Bazley's bounds for two electrons on a sphere around a magnetic monopole, with truncated Coulomb repulsion

Two electrons on a sphere that is pierced evenly by two flux quanta have H = ½(π₁² + π₂²) + V, with V = 1/(0.5 + r) along the chord r, for unit radius. The π are kinetic momenta, every Landau level is kept, and there is no Zeeman term. E is the lowest level with total angular momentum 0, whose states are spatially symmetric.

Bounds are rounded outwards (lower ones down, upper ones up). Gaps come from the printed numbers.

Write the state as f(r) times the free state in the lowest Landau level. On f, H = 1 + K + V, and means ⟨…⟩ have the weight r⁵ on [0, 2]. Here Krᵏ = ¼k(k + 6) rᵏ − k(k + 4) rᵏ⁻², so Kr² = −12 + 4r² and Kr⁴ = −32r² + 10r⁴. ⟨Krᵏ⟩ = 0 and ⟨r⟩ = 12/7 give ⟨r²⟩ = 3, ⟨r³⟩ = 16/3, ⟨r⁴⟩ = 48/5, ⟨r⁵⟩ = 192/11, ⟨r⁶⟩ = 32, ⟨r⁷⟩ = 768/13, ⟨r⁸⟩ = 768/7 and ⟨r⁹⟩ = 1024/5.

K has eigenfunctions f₀ = 1, f₁ = 1 − (1/3)r² and f₂ = 1 − (5/6)r² + (5/32)r⁴, at 0, 4 and 10, and ⟨f₁²⟩ = ⟨1 − (2/3)r² + (1/9)r⁴⟩ = 1 − 2 + 16/15 = 1/15 and ⟨f₂²⟩ = ⟨1 − (5/3)r² + (145/144)r⁴ − (25/96)r⁶ + (25/1024)r⁸⟩ = 1 − 5 + 29/3 − 25/3 + 75/28 = 1/84. If P projects on the first n, Schwarz's inequality gives Bazley's V ≥ P(PV⁻¹P)⁻¹P. K plus this smaller operator is an n × n matrix with all other levels untouched, so its levels are lower bounds. V⁻¹ = 0.5 + r needs
⟨f₀|0.5 + r|f₀⟩ = ⟨1/2 + r⟩ = 1/2 + 12/7 = 31/14
⟨f₀|0.5 + r|f₁⟩ = ⟨1/2 + r − (1/6)r² − (1/3)r³⟩ = 1/2 + 12/7 − 1/2 − 16/9 = −4/63
⟨f₁|0.5 + r|f₁⟩ = ⟨1/2 + r − (1/3)r² − (2/3)r³ + (1/18)r⁴ + (1/9)r⁵⟩ = 911/6930
⟨f₀|0.5 + r|f₂⟩ = ⟨1/2 + r − (5/12)r² − (5/6)r³ + (5/64)r⁴ + (5/32)r⁵⟩ = −2/693
⟨f₁|0.5 + r|f₂⟩ = ⟨1/2 + r − (7/12)r² − (7/6)r³ + (125/576)r⁴ + (125/288)r⁵ − (5/192)r⁶ − (5/96)r⁷⟩ = −82/9009
⟨f₂|0.5 + r|f₂⟩ = ⟨1/2 + r − (5/6)r² − (5/3)r³ + (145/288)r⁴ + (145/144)r⁵ − (25/192)r⁶ − (25/96)r⁷ + (25/2048)r⁸ + (25/1024)r⁹⟩ = 1621/72072.
Normalized, V⁻¹ ≈ [[2.214, −0.2459, −0.02645], [−0.2459, 1.972, −0.3231], [−0.02645, −0.3231, 1.889]], which is inverted before rounding.
n = 1 gives the level 1/(31/14) ≈ 0.452 < 4, so E − 1 ≥ 0.451.
For n = 2, inverting and adding K gives [[0.458, 0.057], [0.057, 4.514]], with lowest eigenvalue 2.486 − √(2.028² + 0.057²) ≈ 0.457 < 10, so E − 1 ≥ 0.457.
For n = 3, inverting and adding K gives [[0.4585, 0.0599, 0.0167], [0.0599, 4.5296, 0.0914], [0.0167, 0.0914, 10.5452]], with lowest eigenvalue 0.458 < 18, so E − 1 ≥ 0.457.

Rayleigh–Ritz in the same functions gives upper bounds. Here are the bounds on E − 1, with gaps relative to V's shift of this level, about 0.458.
n | lower | upper | gap
1 | 0.4516 | 0.4586 | 1.5%
2 | 0.45715 | 0.45768 | 0.12%
4 | 0.457621 | 0.457641 | 0.0044%
8 | 0.45763987 | 0.45764022 | 7.6×10⁻⁵%
16 | 0.4576402113 | 0.4576402144 | 6.8×10⁻⁷%
Altogether 1.4576402113 ≤ E ≤ 1.4576402144.